Energy bounds for the spin-1 transverse-field Ising chain with bonds from the substitution A → AAB, B → BAA

An infinite chain has spins Sₙ of length 1 (ħ = 1). A bond of type A adds −SˣₙSˣₙ₊₁ to H, and one of type B adds −0.75 SˣₙSˣₙ₊₁. Each site adds −1.5 Sᶻₙ. The letters are those of the infinite word that A → AAB, B → BAA generates. Bound the ground-state energy per site, e.

Bounds are rounded outwards (lower ones down, upper ones up). Gaps come from the printed bounds.

The word begins AABAABBAAAABAABBAABAAAAB. The letter counts transform by [[2, 2], [1, 1]], with leading eigenvalue 3, so A and B have frequencies 2/3 and 1/3. Counting longer words in the substituted ones gives theirs likewise. Share each term equally among the windows of three spins that hold it. H is the sum of the windows' operators, so e is at least the mean of their lowest levels.

bonds | frequency | operator | lowest level
AA | 5/12 | −0.5 Sˣ₁Sˣ₂ − 0.5 Sˣ₂Sˣ₃ − 0.5 Sᶻ₁ − 0.5 Sᶻ₂ − 0.5 Sᶻ₃ | −1.6619
AB | 1/4 | −0.5 Sˣ₁Sˣ₂ − 0.375 Sˣ₂Sˣ₃ − 0.5 Sᶻ₁ − 0.5 Sᶻ₂ − 0.5 Sᶻ₃ | −1.6195
BA | 1/4 | −0.375 Sˣ₁Sˣ₂ − 0.5 Sˣ₂Sˣ₃ − 0.5 Sᶻ₁ − 0.5 Sᶻ₂ − 0.5 Sᶻ₃ | −1.6195
BB | 1/12 | −0.375 Sˣ₁Sˣ₂ − 0.375 Sˣ₂Sˣ₃ − 0.5 Sᶻ₁ − 0.5 Sᶻ₂ − 0.5 Sᶻ₃ | −1.5820

So e ≥ −1.6341.

On four spins equal shares give −1.6218. Shares may depend on the word, if they still add up along the chain. These optimized and rounded ones do better:

bonds | frequency | operator | lowest level
AAA | 1/6 | −0.25 Sˣ₁Sˣ₂ − 0.5 Sˣ₂Sˣ₃ − 0.25 Sˣ₃Sˣ₄ − 0.15 Sᶻ₁ − 0.6 Sᶻ₂ − 0.6 Sᶻ₃ − 0.15 Sᶻ₄ | −1.6262
AAB | 1/4 | −0.25 Sˣ₁Sˣ₂ − 0.55 Sˣ₂Sˣ₃ − 0.2 Sˣ₃Sˣ₄ − 0.15 Sᶻ₁ − 0.65 Sᶻ₂ − 0.75 Sᶻ₃ − 0.1 Sᶻ₄ | −1.7583
ABA | 1/6 | −0.2 Sˣ₁Sˣ₂ − 0.35 Sˣ₂Sˣ₃ − 0.2 Sˣ₃Sˣ₄ − 0.1 Sᶻ₁ − 0.5 Sᶻ₂ − 0.5 Sᶻ₃ − 0.1 Sᶻ₄ | −1.2844
ABB | 1/12 | −0.2 Sˣ₁Sˣ₂ − 0.35 Sˣ₂Sˣ₃ − 0.2 Sˣ₃Sˣ₄ − 0.1 Sᶻ₁ − 0.55 Sᶻ₂ − 0.65 Sᶻ₃ − 0.05 Sᶻ₄ | −1.4212
BAA | 1/4 | −0.2 Sˣ₁Sˣ₂ − 0.55 Sˣ₂Sˣ₃ − 0.25 Sˣ₃Sˣ₄ − 0.1 Sᶻ₁ − 0.75 Sᶻ₂ − 0.65 Sᶻ₃ − 0.15 Sᶻ₄ | −1.7583
BBA | 1/12 | −0.2 Sˣ₁Sˣ₂ − 0.35 Sˣ₂Sˣ₃ − 0.2 Sˣ₃Sˣ₄ − 0.05 Sᶻ₁ − 0.65 Sᶻ₂ − 0.55 Sᶻ₃ − 0.1 Sᶻ₄ | −1.4212

So e ≥ −1.6012.

From above, cut the chain into blocks in symmetrized ground states, so that cut bonds average to zero. For example, open blocks have ground energies −3.087 for A, −3.048 for B, −6.294 for AAA, −6.247 for AAB, −6.240 for ABA and −6.197 for ABB. Optimized cuts give e ≤ −1.536 for blocks of up to 2 spins, −1.564 for 4, −1.572 for 6, −1.577 for 8 and −1.580 for 10. With up to six, the main blocks are AABAA (39% of the spins), BAAAA (28%) and AABBA (26%). After 6 substitutions A and B become blocks of 729 and 729 spins that tile the chain with the frequencies of A and B. On them, matrix-product states of bond dimension 16 have energies of at most −1157.47 and −1157.53, so the mean energy over the mean length gives e ≤ −1.587.

In the optimized lower bounds below, each window may pass to the next any operator on their common spins, which can beat the shares printed above. A gap is the distance to −1.587, as a fraction of |e| ≈ 1.587.

spins | words | equal shares | gap | optimized | gap | time
3 | 4 | −1.6341 | 3.0% | −1.614 | 1.7% | 0.2 s
4 | 6 | −1.6218 | 2.2% | −1.599 | 0.76% | 0.9 s

Hence −1.599 ≤ e ≤ −1.587. The lower bound comes from the optimized windows of four spins in this table, by a separate certificate that is not printed.